Proving Temple's hypothesis for ¹A₁, ³A₁ and ³E in LiH₄⁵⁺ (centred tetrahedron, R = 1 bohr)

Two electrons move in the continuum around fixed nuclei: Li, H(2), H(3) and H(4) form a regular tetrahedron, at a distance R from H(1) at its centre, where R = 1. In atomic units Ĥ = h₁ + h₂ + 1/r₁₂, with h = −∇²/2 − 1/r_H(1) − 3/r_Li − 1/r_H(2) − 1/r_H(3) − 1/r_H(4). Energies omit the nuclear repulsion, 3·1/1 + 3/1 + 3·1/1.633 + 3·3/1.633 ≈ 13.348. The point group is C3v, with H(1) at (0, 0, 0.29), Li at (0, 0, −0.71) and H(2) at (0.94, 0, 0.62) and the others placed by symmetry. In each of the sectors ¹A₁ (totally symmetric), ³A₁ and ³E (transforming like x), the levels are E₀ ≤ E₁ ≤ …, with each multiplet counted once. How much repulsion must a bound on E₁ keep for Temple's inequality to bound E₀?

Bounds are rounded outwards (lower ones and ρ down, upper ones up). Gaps and widths come from the printed numbers, and the gaps are rounded up.

For a normalized ψ of K symmetrized correlated Gaussians, λ = ⟨Ĥ⟩ is an upper bound and r = (Ĥ − λ)ψ is the residual. If λ < ρ ≤ E₁, then (Ĥ − E₀)(Ĥ − ρ) ≥ 0, which gives Temple's E₀ ≥ λ − ‖r‖²/(ρ − λ). Even with half its kinetic energy, h is certified to stay above −13.1. So with T the electrons' kinetic energy and any s > 0, Ĥ + c ≥ (T + s)/2 for c = 26.2 + s/2. Dividing the product by Ĥ + c discounts the residual's short wavelengths, and gives the weighted bound E₀ ≥ λ − μ(ρ + c)/(ρ − λ) for a certified μ ≥ 2⟨r|(T + s)⁻¹|r⟩. Both norms are rounded up far enough to cover the rounding of λ.

The states of h below −1.17 are counted by the eigenvalues above 1 of its Birman–Schwinger kernel. Expanding that in 1925 Sturmians, with a bound on the rest, shows that eigenvalue number 30 is at most 0.965, so there are only 29: 10×a₁ + 9×e + a₂. Gaussian orbitals |i⟩ approximate those, and 3×a₁ + 2×e more, marked °, allow for correlation. Bounds on their residuals prove h ≥ Σ eᵢ|i⟩⟨i| − 1.17(1 − P), where P projects on all 36. These are the main ones used below, with their radius about the centre of charge, their mean inverse distance from each kind of centre (which shows where they sit) and their e:

orbital | √⟨r²⟩ | ⟨1/r_H(1)⟩ | ⟨1/r_Li⟩ | ⟨1/r_H(2)⟩ | e
1a₁ | 0.837 | 1.16 | 2.85 | 0.66 | −7.455
2a₁ | 1.02 | 1.56 | 1.14 | 0.97 | −5.088
1e | 1.30 | 0.94 | 0.81 | 0.84 | −3.899
3a₁ | 1.78 | 0.84 | 0.81 | 0.59 | −3.075
4a₁ | 1.7 | 0.76 | 0.81 | 0.67 | −2.767
2e | 1.7 | 0.69 | 0.77 | 0.69 | −2.700
3e | 1.9 | 0.62 | 0.56 | 0.59 | −2.347
5a₁ | 2.2 | 0.69 | 0.68 | 0.51 | −2.346
4e | 2.6 | 0.52 | 0.48 | 0.46 | −1.994
6a₁ | 3.0 | 0.51 | 0.45 | 0.45 | −1.728
6e | 2.9 | 0.42 | 0.43 | 0.43 | −1.541
7e | 3.3 | 0.39 | 0.41 | 0.38 | −1.471
11a₁° | 2.2 | 1.16 | 0.94 | 0.77 | −0.916
12a₁° | 1.9 | 1.13 | 2.12 | 0.63 | −0.622
10e° | 2.2 | 0.75 | 1.07 | 0.72 | −0.593

Without repulsion a configuration has its bare energy, the sum of its e. A state with an electron outside P is only known to lie above −7.455 − 1.17 = −8.625, a ceiling on every bound from these orbitals. Bazley's projection restores part of the repulsion: by Cauchy–Schwarz, 1/r₁₂ is at least the operator that is (Q r₁₂ Q)⁻¹ on a set Q of configurations and 0 elsewhere, so that replacement lowers every level. A bound is set either by an eigenvalue of the matrix inside Q or by something left outside. Q starts from the lowest two configurations. Each later step adds the lowest one outside if that holds the bound down, and otherwise the one that gains most at that step. The first few give a certificate: with their bare energies D on a diagonal and a rounded matrix M ≥ Q r₁₂ Q, completing squares in D + M⁻¹ − x leaves as many negative ones as there are eigenvalues below x. That is done with the exact M⁻¹ and shown rounded, without terms under 0.0005, and rounding M and x can leave it a little below the table's row for the same configurations. The conclusions use each table's last row, and not these short certificates. Each table also shows how far below λ the two bounds on E₀ fall with that ρ, rounded up.

¹A₁ has 13·14/2 (a₁⊗a₁) + 11·12/2 (e⊗e) + 1·2/2 (a₂⊗a₂) = 158 configurations. With K = 128 (48 s), λ = −13.297241, ‖r‖² = 0.562, s = 5, c = 28.7 and μ = 2.35×10⁻⁵.

added to Q | its bare energy | ρ set by | ρ | ρ − λ | Temple gap | weighted gap
nothing |  | 1a₁ 2a₁ | −12.543 | 0.754241 | 0.746 | 0.000504
(1a₁)² | −7.455 − 7.455 = −14.910 | 1a₁ 2a₁ | −12.543 | 0.754241 | 0.746 | 0.000504
1a₁ 2a₁ | −7.455 − 5.088 = −12.543 | Q's matrix | −11.663 | 1.634241 | 0.344 | 0.000245
1a₁ 4a₁ | −7.455 − 2.767 = −10.222 | Q's matrix | −11.631 | 1.666241 | 0.338 | 0.000241
1a₁ 3a₁ | −7.455 − 3.075 = −10.530 | Q's matrix | −11.620 | 1.677241 | 0.336 | 0.000240
1a₁ 12a₁° | −7.455 − 0.622 = −8.077 | Q's matrix | −11.612 | 1.685241 | 0.334 | 0.000239
1a₁ 5a₁ | −7.455 − 2.346 = −9.801 | Q's matrix | −11.605 | 1.692241 | 0.333 | 0.000238
all 158 |  | Q's matrix | −11.520 | 1.777241 | 0.317 | 0.000228

Dropping the repulsion already gives ρ > λ. For the first three, with x = −11.633:

rows of M | rows of M⁻¹, to four decimals | diagonal of D + M⁻¹ − x
0.770  −0.203  −0.081 | 1.3750  0.2504  0.0975 | −1.9020
−0.203  1.226  −0.286 | 0.2504  0.8913  0.1466 | −0.0187
−0.081  −0.286  1.877 | 0.0975  0.1466  0.5593 | 1.9703

The quadratic form is about 1.970(v₃ + 0.049v₁ + 0.074v₂)² − 1.907(v₁ − 0.128v₂)² + 0.0014v₂². Outside Q nothing is below 1a₁ 3a₁ at −10.530, so E₁ ≥ −11.633, against the table's −11.631.

³A₁ has 13·12/2 (a₁⊗a₁) + 11·10/2 (e⊗e) = 133 configurations. With K = 128 (50 s), λ = −11.767527, ‖r‖² = 0.722, s = 5, c = 28.7 and μ = 3.43×10⁻⁵.

added to Q | its bare energy | ρ set by | ρ | ρ − λ | Temple gap | weighted gap
nothing |  | 1a₁ 3a₁ | −10.530 | 1.237527 | 0.584 | 0.000504
1a₁ 2a₁ | −7.455 − 5.088 = −12.543 | 1a₁ 3a₁ | −10.530 | 1.237527 | 0.584 | 0.000504
1a₁ 3a₁ | −7.455 − 3.075 = −10.530 | 1a₁ 4a₁ | −10.222 | 1.545527 | 0.468 | 0.000411
1a₁ 4a₁ | −7.455 − 2.767 = −10.222 | Q's matrix | −9.941 | 1.826527 | 0.396 | 0.000353
1a₁ 6a₁ | −7.455 − 1.728 = −9.183 | Q's matrix | −9.926 | 1.841527 | 0.393 | 0.000350
1a₁ 11a₁° | −7.455 − 0.916 = −8.371 | Q's matrix | −9.912 | 1.855527 | 0.390 | 0.000348
2a₁ 5a₁ | −5.088 − 2.346 = −7.434 | Q's matrix | −9.908 | 1.859527 | 0.389 | 0.000347
all 133 |  | Q's matrix | −9.884 | 1.883527 | 0.384 | 0.000343

Dropping the repulsion already gives ρ > λ. For the first three, with x = −9.942:

rows of M | rows of M⁻¹, to four decimals | diagonal of D + M⁻¹ − x
1.433  −0.197  −0.226 | 0.7216  0.0782  0.0823 | −1.8794
−0.197  1.733  0.081 | 0.0782  0.5867  −0.0157 | −0.0013
−0.226  0.081  1.905 | 0.0823  −0.0157  0.5354 | 0.2554

The quadratic form is about −1.879(v₁ − 0.042v₂ − 0.044v₃)² + 0.259(v₃ − 0.047v₂)² + 0.0013v₂². Outside Q nothing is below 1a₁ 5a₁ at −9.801, so E₁ ≥ −9.942, against the table's −9.941.

³E has 13·11 (a₁⊗e) + 11·10/2 (e⊗e) + 11·1 (e⊗a₂) = 209 configurations. With K = 128 (49 s), λ = −10.62809, ‖r‖² = 0.666, s = 5, c = 28.7 and μ = 0.000103.

added to Q | its bare energy | ρ set by | ρ | ρ − λ | Temple gap | weighted gap
nothing |  | 1a₁ 2e | −10.155 | 0.47309 | 1.41 | 0.00404
1a₁ 1e | −7.455 − 3.899 = −11.354 | 1a₁ 2e | −10.155 | 0.47309 | 1.41 | 0.00404
1a₁ 2e | −7.455 − 2.700 = −10.155 | 1a₁ 3e | −9.802 | 0.82609 | 0.807 | 0.00236
1a₁ 3e | −7.455 − 2.347 = −9.802 | Q's matrix | −9.560 | 1.06809 | 0.624 | 0.00185
1a₁ 7e | −7.455 − 1.471 = −8.926 | Q's matrix | −9.550 | 1.07809 | 0.618 | 0.00183
1a₁ 10e° | −7.455 − 0.593 = −8.048 | Q's matrix | −9.539 | 1.08909 | 0.612 | 0.00182
1a₁ 6e | −7.455 − 1.541 = −8.996 | Q's matrix | −9.533 | 1.09509 | 0.609 | 0.00181
all 209 |  | Q's matrix | −9.512 | 1.11609 | 0.597 | 0.00178

Dropping the repulsion already gives ρ > λ. For the first three, with x = −9.56:

rows of M | rows of M⁻¹, to four decimals | diagonal of D + M⁻¹ − x
1.531  −0.221  −0.055 | 0.6662  0.0853  0.0187 | −1.1278
−0.221  1.729  −0.015 | 0.0853  0.5893  0.0067 | −0.0057
−0.055  −0.015  2.027 | 0.0187  0.0067  0.4939 | 0.2519

The quadratic form is about −1.128(v₁ − 0.076v₂ − 0.017v₃)² + 0.252(v₃ + 0.032v₂)² + 0.0005v₂². Outside Q nothing is below 1a₁ 4e at −9.449, so E₁ ≥ −9.56.

Below, E₀ is enclosed by λ and the smallest gap. Separate Ritz calculations bound E₁ from above. The width of E₀'s enclosure is given relative to the ionization energy (the ion's ground energy, from a separate trial function, less this level's upper bound: −7.454 + 13.297 = 5.843 for ¹A₁, −7.454 + 11.767 = 4.313 for ³A₁, −7.454 + 10.628 = 3.174 for ³E).

sector | leading configurations of E₀ → E₁ (uncertified) | E₀ | width | E₁ | E₁ − E₀
¹A₁ | (1a₁)² (95%) → 1a₁ 2a₁ (92%) | [−13.297469, −13.297241] | 0.0039% | [−11.52, −11.437] | [1.777, 1.861]
³A₁ | 1a₁ 2a₁ (99%) → 1a₁ 3a₁ (96%) | [−11.767870, −11.767527] | 0.0080% | [−9.884, −9.864] | [1.883, 1.904]
³E | 1a₁ 1e (98%) → 1a₁ 2e (96%) | [−10.62987, −10.62809] | 0.056% | [−9.512, −9.483] | [1.116, 1.147]

The second Ritz value of ψ's Gaussians, −11.429 in ¹A₁, −9.841 in ³A₁ and −9.419 in ³E, is above E₁ and would be a false ρ. The lowest triplet is ³A₁, as the same methods give ³E ≥ −10.62987 and at least −8.625 in every other sector.